Thermal correlation of the spin-½ XYZ model on the pyrochlore lattice at T = 40

The infinite pyrochlore lattice has sites A, B, C and D in each cell (x,y,z). The bonds are A–B, A–B(−1,0,0), A–C, A–C(0,−1,0), A–D, A–D(0,0,−1), B–C, B–C(1,−1,0), B–D, B–D(1,0,−1), C–D, C–D(0,1,−1) and their translates, where a bare letter means cell 0. Each site has Pauli matrices X, Y, Z, and H is the sum of −XᵢXⱼ + 2 YᵢYⱼ − 4 ZᵢZⱼ over bonds. Bound ⟨Z₁Z₂⟩, where spin 1 is on A and spin 2 is on B, in any equilibrium state at temperature T = 40 that has all of H's symmetries.

Bounds are rounded outwards (lower ones down, upper ones up), unless marked "about". Gaps come from the printed numbers.

In equilibrium no local operator a can lower the free energy, which gives the energy–entropy balance ⟨a†[H,a]⟩/T ≥ ⟨a†a⟩ ln(⟨a†a⟩/⟨aa†⟩). The right side is convex, and so at least its tangent (1 + t)⟨a†a⟩ − c⟨aa†⟩ whenever c ≥ eᵗ.

Number the nearby sites 3 = B(−1,0,0), 4 = C, 5 = C(0,−1,0), 6 = D, 7 = D(0,0,−1), 8 = A(1,0,0), 9 = C(1,−1,0), 10 = D(1,0,−1). Then [H, X₁] = −4iZ₁Y₂ − 8iY₁Z₂ − 4iZ₁Y₃ − 8iY₁Z₃ − 4iZ₁Y₄ − 8iY₁Z₄ − 4iZ₁Y₅ − 8iY₁Z₅ − 4iZ₁Y₆ − 8iY₁Z₆ − 4iZ₁Y₇ − 8iY₁Z₇ and [H, Z₁] = 2iY₁X₂ + 4iX₁Y₂ + 2iY₁X₃ + 4iX₁Y₃ + 2iY₁X₄ + 4iX₁Y₄ + 2iY₁X₅ + 4iX₁Y₅ + 2iY₁X₆ + 4iX₁Y₆ + 2iY₁X₇ + 4iX₁Y₇, and so on. Symmetry, with complex conjugation, reduces the averages needed below to m₁ = ⟨Z₁Z₂⟩, m₂ = ⟨X₁X₂⟩, m₃ = ⟨Y₁Y₂⟩, m₄ = ⟨Z₂Z₃⟩, m₅ = ⟨Z₂Z₅⟩, m₆ = ⟨Y₂Y₃⟩, m₇ = ⟨Y₂Y₅⟩, m₈ = ⟨X₂X₃⟩ and m₉ = ⟨X₂X₅⟩. Each inequality is scaled to whole numbers.

For a lower bound:
a = X₁X₂ − Y₁Y₂ has ⟨a†a⟩ = 2 + 2m₁, ⟨aa†⟩ = 2 + 2m₁ and ⟨a†[H,a]⟩ = 224m₁ + 20m₂ − 40m₃ + 32m₄ + 64m₅, and with t = 0, c = 1 gives 56m₁ + 5m₂ − 10m₃ + 8m₄ + 16m₅ ≥ 0.
a = −iY₂ + X₁Z₂ + iY₁ − Z₁X₂ has ⟨a†a⟩ = 4 − 4m₁ − 4m₂ − 4m₃, ⟨aa†⟩ = 4 + 4m₁ + 4m₂ − 4m₃ and ⟨a†[H,a]⟩ = −40 + 136m₁ + 64m₂ − 8m₃ − 32m₄ − 64m₅ + 16m₆ + 32m₇ − 8m₈ − 16m₉, and with t = 0, c = 1 gives −5 + 57m₁ + 48m₂ − m₃ − 4m₄ − 8m₅ + 2m₆ + 4m₇ − m₈ − 2m₉ ≥ 0.
a = −iY₂ − X₁Z₂ − iY₁ − Z₁X₂ has ⟨a†a⟩ = 4 − 4m₁ + 4m₂ + 4m₃, ⟨aa†⟩ = 4 + 4m₁ − 4m₂ + 4m₃ and ⟨a†[H,a]⟩ = −24 + 120m₁ + 32m₂ − 136m₃ − 32m₄ − 64m₅ − 16m₆ − 32m₇ + 8m₈ + 16m₉, and with t = 0, c = 1 gives −3 + 55m₁ − 36m₂ − 17m₃ − 4m₄ − 8m₅ − 2m₆ − 4m₇ + m₈ + 2m₉ ≥ 0.
a = X₂ − X₁ − iY₁Z₂ + iZ₁Y₂ has ⟨a†a⟩ = 4 − 4m₁ − 4m₂ − 4m₃, ⟨aa†⟩ = 4 + 4m₁ − 4m₂ + 4m₃ and ⟨a†[H,a]⟩ = −16 + 112m₁ + 40m₂ − 32m₃ − 32m₄ − 64m₅ + 16m₆ + 32m₇ − 8m₈ − 16m₉, and with t = 1/8, c = 17/15 gives −11 + 355m₁ + 29m₂ + 247m₃ − 24m₄ − 48m₅ + 12m₆ + 24m₇ − 6m₈ − 12m₉ ≥ 0.
Added with weights 10, 5, 9, 1, these make −63 + 1695m₁ − 5m₂ − 11m₃ + 4m₆ + 8m₇ − 2m₈ − 4m₉ ≥ 0. As no m exceeds 1 in size, m₁ ≥ 29/1695, about 0.017.

For an upper bound:
a = X₁X₂ + Y₁Y₂ has ⟨a†a⟩ = 2 − 2m₁, ⟨aa†⟩ = 2 − 2m₁ and ⟨a†[H,a]⟩ = 96m₁ + 20m₂ − 40m₃ − 32m₄ − 64m₅, and with t = 0, c = 1 gives 24m₁ + 5m₂ − 10m₃ − 8m₄ − 16m₅ ≥ 0.
a = X₂ − X₁ + iY₁Z₂ − iZ₁Y₂ has ⟨a†a⟩ = 4 + 4m₁ − 4m₂ + 4m₃, ⟨aa†⟩ = 4 − 4m₁ − 4m₂ − 4m₃ and ⟨a†[H,a]⟩ = 16 + 240m₁ + 8m₂ − 96m₃ + 32m₄ + 64m₅ − 16m₆ − 32m₇ − 8m₈ − 16m₉, and with t = 1/2, c = 5/3 gives 16 − 100m₁ − 7m₂ − 226m₃ + 12m₄ + 24m₅ − 6m₆ − 12m₇ − 3m₈ − 6m₉ ≥ 0.
a = X₂ + X₁ − iY₁Z₂ − iZ₁Y₂ has ⟨a†a⟩ = 4 + 4m₁ + 4m₂ − 4m₃, ⟨aa†⟩ = 4 − 4m₁ + 4m₂ + 4m₃ and ⟨a†[H,a]⟩ = 48 + 272m₁ + 104m₂ − 96m₃ + 32m₄ + 64m₅ + 16m₆ + 32m₇ + 8m₈ + 16m₉, and with t = 1, c = 11/4 gives 21 − 61m₁ + 28m₂ + 83m₃ + 4m₄ + 8m₅ + 2m₆ + 4m₇ + m₈ + 2m₉ ≥ 0.
a = −iY₂ − X₁Z₂ + iY₁ + Z₁X₂ has ⟨a†a⟩ = 4 + 4m₁ + 4m₂ − 4m₃, ⟨aa†⟩ = 4 − 4m₁ − 4m₂ − 4m₃ and ⟨a†[H,a]⟩ = 40 + 264m₁ + 96m₂ − 88m₃ + 32m₄ + 64m₅ + 16m₆ + 32m₇ + 8m₈ + 16m₉, and with t = 1, c = 11/4 gives 20 − 62m₁ − 83m₂ − 26m₃ + 4m₄ + 8m₅ + 2m₆ + 4m₇ + m₈ + 2m₉ ≥ 0.
Added with weights 32, 8, 29, 11, these make 957 − 2483m₁ + 3m₂ − 7m₃ + 32m₆ + 64m₇ + 16m₈ + 32m₉ ≥ 0. As no m exceeds 1 in size, m₁ ≤ 1111/2483, about 0.447.

Imposing this for every a on k connected sites, at 12 equally spaced t up to ±0.6875, with stationarity and positive density matrices on k + 1 sites, is a semidefinite program. Gaps are relative to a 14-site cluster's uncertified 0.12.
k | shapes of k sites | unknown averages | m₁ ≥ | m₁ ≤ | gap | time
1 | 1 | 3 | −0.145 | 1.000 | 954% | 0.09 s
2 | 1 | 9 | 0.037 | 0.402 | 304% | 0.1 s
3 | 3 | 129 | 0.067 | 0.284 | 181% | 7 s

At k = 3, the range is [−0.334, 1.000] without the balance inequalities, [0.066, 0.990] with only the negative t, [0.061, 0.285] with only the positive t, and [0.065, 0.316] with four t up to ±0.5625. Leaving out stationarity gives [0.067, 0.287]. At other temperatures, with the t spaced to suit, it is [0.023, 0.032] at T = 160, [0.042, 0.083] at T = 80, [0.075, 0.989] at T = 20 and [0.066, 0.992] at T = 10.